Free energy of the Ising ferromagnet on the bisected hexagonal lattice with two types of bond

The infinite bisected hexagonal lattice has sites A to F in each cell (x,y). With a bare letter meaning cell 0, the bonds of type 1 are the translates of A–B, A–C, A–F(0,−1), B–D(−1,0), B–E, B–E(0,−1), C–D, C–E, C–E(1,−1), D–F, E–F and E–F(−1,0); those of type 2 are the translates of A–E, A–E(0,−1), A–E(1,−1), D–E, D–E(1,0) and D–E(1,−1). Each site has a spin + or −, and δᵢⱼ is 1 for equal spins and 0 otherwise. The Boltzmann weight has a factor (4/3)^δᵢⱼ for each bond of type 1 and 3^δᵢⱼ for each bond of type 2. Up to a shift of the energy's zero, that is H = −ΣJσᵢσⱼ with βJ₁ = 0.144 and βJ₂ = 0.549. Z sums these weights on a box of N sites with free boundaries. Bound p = lim (ln Z)/N, which is −βf per site.

Bounds are rounded outwards (lower ones down, upper ones up), and the gaps between them come from the printed numbers.

Give the states +, − independent probabilities (1/36, 35/36) on A and D; (1/4, 3/4) on B, C and F; (0, 1) on E. By Gibbs–Bogoliubov, p is at least any state's entropy plus its mean log weight, here 0.3235 + (107/72) ln(4/3) + (35/36) ln 3, so p ≥ 1.8191.

Order the sites by y, then x, then letter, and write the weight as a product of one factor W per site, which depends on that site and on a few earlier ones, its shield. Summing over the last site turns its W into a number R(shield), and so on backwards, so each site multiplies Z by between min R and max R. Moving a positive factor from some sites in one W to their translates in another leaves p unchanged, and can make R more even. Each site is numbered 0, and its shield 1, 2, … is the first k of its list, but always includes those before the semicolon, with which it interacts.
A: E(1,−1), F(0,−1), E(0,−1); D(−1,0), F(−1,0), E(−1,0), E(2,−1), E(3,−1), E(−2,0)
B: A, D(−1,0), E(0,−1); F(−1,0), E(1,−1), E(−1,0), E(2,−1), E(3,−1), E(−2,0)
C: A, E(1,−1); D(−1,0), F(−1,0), B, E(−1,0), E(2,−1), E(3,−1), F(1,−1)
D: C, E(1,−1); A, D(−1,0), E(2,−1), F(−1,0), B, E(−1,0), E(3,−1)
E: D, C, B, A, F(−1,0), D(−1,0); E(−1,0), E(2,−1), E(1,−1)
F: E, D; E(2,−1), E(1,−1), E(3,−1), F(1,−1), E(−1,0), E(4,−1), F(2,−1)
Shield states are listed up to reversing all spins.

With nothing moved, only the sites that interact with site 0 matter.
A: W = (4/3)^δ₀₂ · 3^(δ₀₁ + δ₀₃), so R(+++) = 12 + 1 = 13, R(++−) = R(+−−) = 4 + 3 = 7, R(+−+) = 9 + 4/3 = 31/3.
B: W = (4/3)^(δ₀₁ + δ₀₂ + δ₀₃), so R(+++) = 64/27 + 1 = 91/27, R(++−) = R(+−+) = R(+−−) = 16/9 + 4/3 = 28/9.
C: W = (4/3)^(δ₀₁ + δ₀₂), so R(++) = 16/9 + 1 = 25/9, R(+−) = 2×4/3 = 8/3.
D: W = (4/3)^δ₀₁ · 3^δ₀₂, so R(++) = 4 + 1 = 5, R(+−) = 4/3 + 3 = 13/3.
E: W = (4/3)^(δ₀₂ + δ₀₃ + δ₀₅) · 3^(δ₀₁ + δ₀₄ + δ₀₆). The 32 sums run from R(+++−+−) = 64/9 + 9 = 145/9 to R(++++++) = 64 + 1 = 65.
F: W = (4/3)^(δ₀₁ + δ₀₂), so R(++) = 16/9 + 1 = 25/9, R(+−) = 2×4/3 = 8/3.
Hence 7 × 28/9 × 8/3 × 13/3 × 145/9 × 8/3 ≤ e^(6p) ≤ 13 × 91/27 × 25/9 × 5 × 65 × 25/9, and 1.548 ≤ p ≤ 1.935.

At k = 2, move factors from 1,2 of D to 0,2 of C; 3,4 of E to 0,1 of B; 1,2 of E to 0,1 of D and 5,6 of E to 0,2 of F.
A: W = (4/3)^δ₀₂ · 3^(δ₀₁ + δ₀₃), so R(+++) = 12 + 1 = 13, R(++−) = R(+−−) = 4 + 3 = 7, R(+−+) = 9 + 4/3 = 31/3.
B: W = (4/3)^(δ₀₁ + δ₀₂ + δ₀₃) · (6/5)^δ₀₁, so R(+++) = 128/45 + 1 = 173/45, R(++−) = R(+−+) = 32/15 + 4/3 = 52/15, R(+−−) = 8/5 + 16/9 = 152/45.
C: W = (4/3)^(δ₀₁ + δ₀₂) · (5/4)^δ₀₂, so R(++) = 20/9 + 1 = 29/9, R(+−) = 4/3 + 5/3 = 3.
D: W = (4/3)^δ₀₁ · 3^δ₀₂ · (4/5)^δ₁₂ · (6/5)^δ₀₁, so R(++) = 96/25 + 4/5 = 116/25, R(+−) = 8/5 + 3 = 23/5.
E: W = (4/3)^(δ₀₂ + δ₀₃ + δ₀₅) · 3^(δ₀₁ + δ₀₄ + δ₀₆) · (5/6)^(δ₁₂ + δ₃₄ + δ₅₆). The 32 sums run from R(++++−−) = 250/27 + 125/54 = 625/54 to R(++++++) = 1000/27 + 125/216 = 8125/216.
F: W = (4/3)^(δ₀₁ + δ₀₂) · (6/5)^δ₀₂, so R(++) = 32/15 + 1 = 47/15, R(+−) = 4/3 + 8/5 = 44/15.
Hence 7 × 152/45 × 3 × 23/5 × 625/54 × 44/15 ≤ e^(6p) ≤ 13 × 173/45 × 29/9 × 116/25 × 8125/216 × 47/15, and 1.552 ≤ p ≤ 1.898.

Next, arbitrary moved factors are optimized for each side separately, the lower one by a local search. The upper bound is then the Markov entropy decomposition, which replaces the entropy per site by that of a site given its shield. Gaps are relative to Δ = p − 1.5301, the gain over uniformly random states, which is 0.291 at the midpoint of the best bounds.
k | shield states | p ≥ | p ≤ | gap/Δ | time
2 | 46 | 1.820 | 1.863 | 15% | 0.3 s
3 | 52 | 1.820 | 1.843 | 7.9% | 0.3 s
4 | 72 | 1.820 | 1.833 | 4.5% | 0.4 s
5 | 112 | 1.820 | 1.831 | 3.8% | 0.5 s
6 | 192 | 1.8203 | 1.8297 | 3.2% | 0.8 s
7 | 384 | 1.8203 | 1.8229 | 0.89% | 2 s
8 | 768 | 1.8203 | 1.8216 | 0.45% | 8 s
9 | 1,536 | 1.82038 | 1.82088 | 0.17% | 37 s

The table's best lower bound uses factors that break the symmetry as the product state does. The symmetric ones found give only 1.732. The Bethe approximation, 1.82041, is not excluded by the bounds. At k = 7, the upper bound is 1.935 with nothing moved, no better with one-site factors, 1.8239 with pairs, no better with triples and 1.8229 with four-site factors, as with all factors.

The local distribution that attains the k = 9 upper bound has, uncertified, ⟨δᵢⱼ⟩ = 0.748 on type 1 and ⟨δᵢⱼ⟩ = 0.968 on type 2, against 0.743 and 0.972 in the product state. With the weight 3^(δᵢⱼ) changed to w^(δᵢⱼ), w = 20/7 gives p ≤ 1.77381 and w = 63/20 gives p ≤ 1.86825. As p is convex in ln w, with slope ⟨δᵢⱼ⟩ on type 2, chords to p ≥ 1.82038 prove 0.954 ≤ ⟨δᵢⱼ⟩ ≤ 0.982, averaged over bonds of type 2.